A moment hierarchy for spins 1 on a Möbius ladder with 11 rungs

All 22 sites have spin s = 1. H = Σ J Sᵢ·Sⱼ over 33 bonds:
J = 1 on the path 1–2–…–22, 1–12, 1–22, 2–13, 3–14, 4–15, 5–16, 6–17, 7–18, 8–19, 9–20, 10–21, 11–22
It has 3.1×10¹⁰ states and 44 site symmetries. Enclose its ground-state energy E₀.

Bounds are rounded outwards (lower ones down, upper ones up). Gaps and percentages come from the printed bounds.

Luttinger–Tisza. The matrix J has det(x − J) = (x + 3)(x − 3)(x⁵ + 4x⁴ + 2x³ − 5x² − 2x + 1)²(x⁵ − 4x⁴ + 2x³ + 5x² − 2x − 1)². Its lowest eigenvalue is −3, so J + μ ⪰ 0 for μ = 3. Then H + ½Σ μSᵢ² is a sum of squares, and E₀ ≥ −½Σ μ s(s+1) = −½(22×3×2) ≥ −66.000. With s² instead, unentangled states have ⟨H⟩ ≥ −33.000.

Or split H into solvable pieces and their symmetry images, and add up the minima. S(A) sums the spins on the sites A:
  0.5 S₁·S(2,12,22) ≥ −0.5×1×(3 + 1) = −2 [22 images]
Pairs in several pieces get their full J: 2×0.5 = 1 on 1–2, 1–12 (and pairs equivalent by symmetry). So E₀ ≥ −22×2 = −44. Luttinger–Tisza's optimum would make 0.5 S₁·S(2,12,22) ≈ −3.0, below its minimum.

Singlets on 1–22, 2–13, 3–14, 4–15, 5–16, 6–17, 7–18, 8–19, 9–20, 10–21, 11–12 give E₀ ≤ −11×2 = −22.

Matrix-product states of spin 0 keeping 10, 30, 100 and 300 multiplets (14 s) certify E₀ ≤ −41.154, −41.451, −41.473 and −41.473. From below, minimize ⟨H⟩ over moments that obey ⟨O†O⟩ ≥ 0 for O in a growing span of operators, and two commutator conditions that any ground state meets. Quadratics are Sᵢ·Sⱼ, Sᵢ×Sⱼ and the symmetric traceless tensors SᵢᵃSⱼᵇ (also with i = j). Gaps are relative to the best trial energy, −41.473:
  the identity and the 22 spins, which is Luttinger–Tisza with the best μ (11 moments, <0.1 s): E₀ ≥ −66.000, gap 59%
  + quadratics on the 33 bonds (96 moments, <0.1 s): E₀ ≥ −42.512, gap 2.5%
  + quadratics on 77 pairs within distance 2 (269 moments, 0.2 s): E₀ ≥ −42.177, gap 1.7%
  + quadratics on all 231 pairs (712 moments, 3 s): E₀ ≥ −41.919, gap 1.1%
  + ⟨[H, Sᵢ·Sⱼ×Sₖ]⟩ = 0 (712 moments, 2 s): E₀ ≥ −41.896, gap 1.0%
  + ⟨[O†, [H, O]]⟩ ≥ 0 (712 moments, 8 s): E₀ ≥ −41.790, gap 0.76%
  + Sᵢ(Sⱼ·Sₖ) and Sᵢ·Sⱼ×Sₖ on connected sites (1673 moments, 14 s): E₀ ≥ −41.573, gap 0.24%
So −1.8897 ≤ E₀/22 ≤ −1.8851. Entanglement gains at least −33 + 41.473 = 8.473, and the enclosure's width, 0.1, is 1.2% of that.

The quadratics gain 24.081 in reaching −41.919. That bound falls to −43.557 (7% of the gain lost) without Sᵢ·Sⱼ, falls to −50.245 (35% of the gain lost) without Sᵢ×Sⱼ and barely changes without the tensors.

Uncertified mean ⟨Sᵢ·Sⱼ⟩ in the last relaxation (trial state in brackets), for 187 of the 231 pairs:
  distance 1: −1.234 (−1.233) on 22 pairs like 1–2, −1.311 (−1.305) on 11 pairs like 1–12
  distance 2: 0.785 (0.789) on 22 pairs like 1–3, 0.915 (0.916) on 22 pairs like 1–11
  distance 3: −0.675 (−0.686) on 22 pairs like 1–4, −0.782 (−0.787) on 22 pairs like 1–10
  distance 4: 0.599 (0.612) on 22 pairs like 1–5
  distance 5: −0.576 (−0.592) on 22 pairs like 1–6
  distance 6: 0.570 (0.585) on 22 pairs like 1–7
The pieces' gap of 6.1% arises as the trial state's unrounded correlations give 0.5 S₁·S(2,12,22) ≈ −1.89 against −2.

With ⟨H⟩ at most the trial energy, quadratics and commutators certify that in any ground state ⟨Sᵢ·Sⱼ⟩, averaged over the 22 pairs like 1–2, is in [−1.275, −1.194], below the unentangled limit −1. Likewise S(S+1) ≤ 2.3, so the total spin is at most 1. As no loop is frustrated, Lieb–Mattis does better, and gives exactly 0.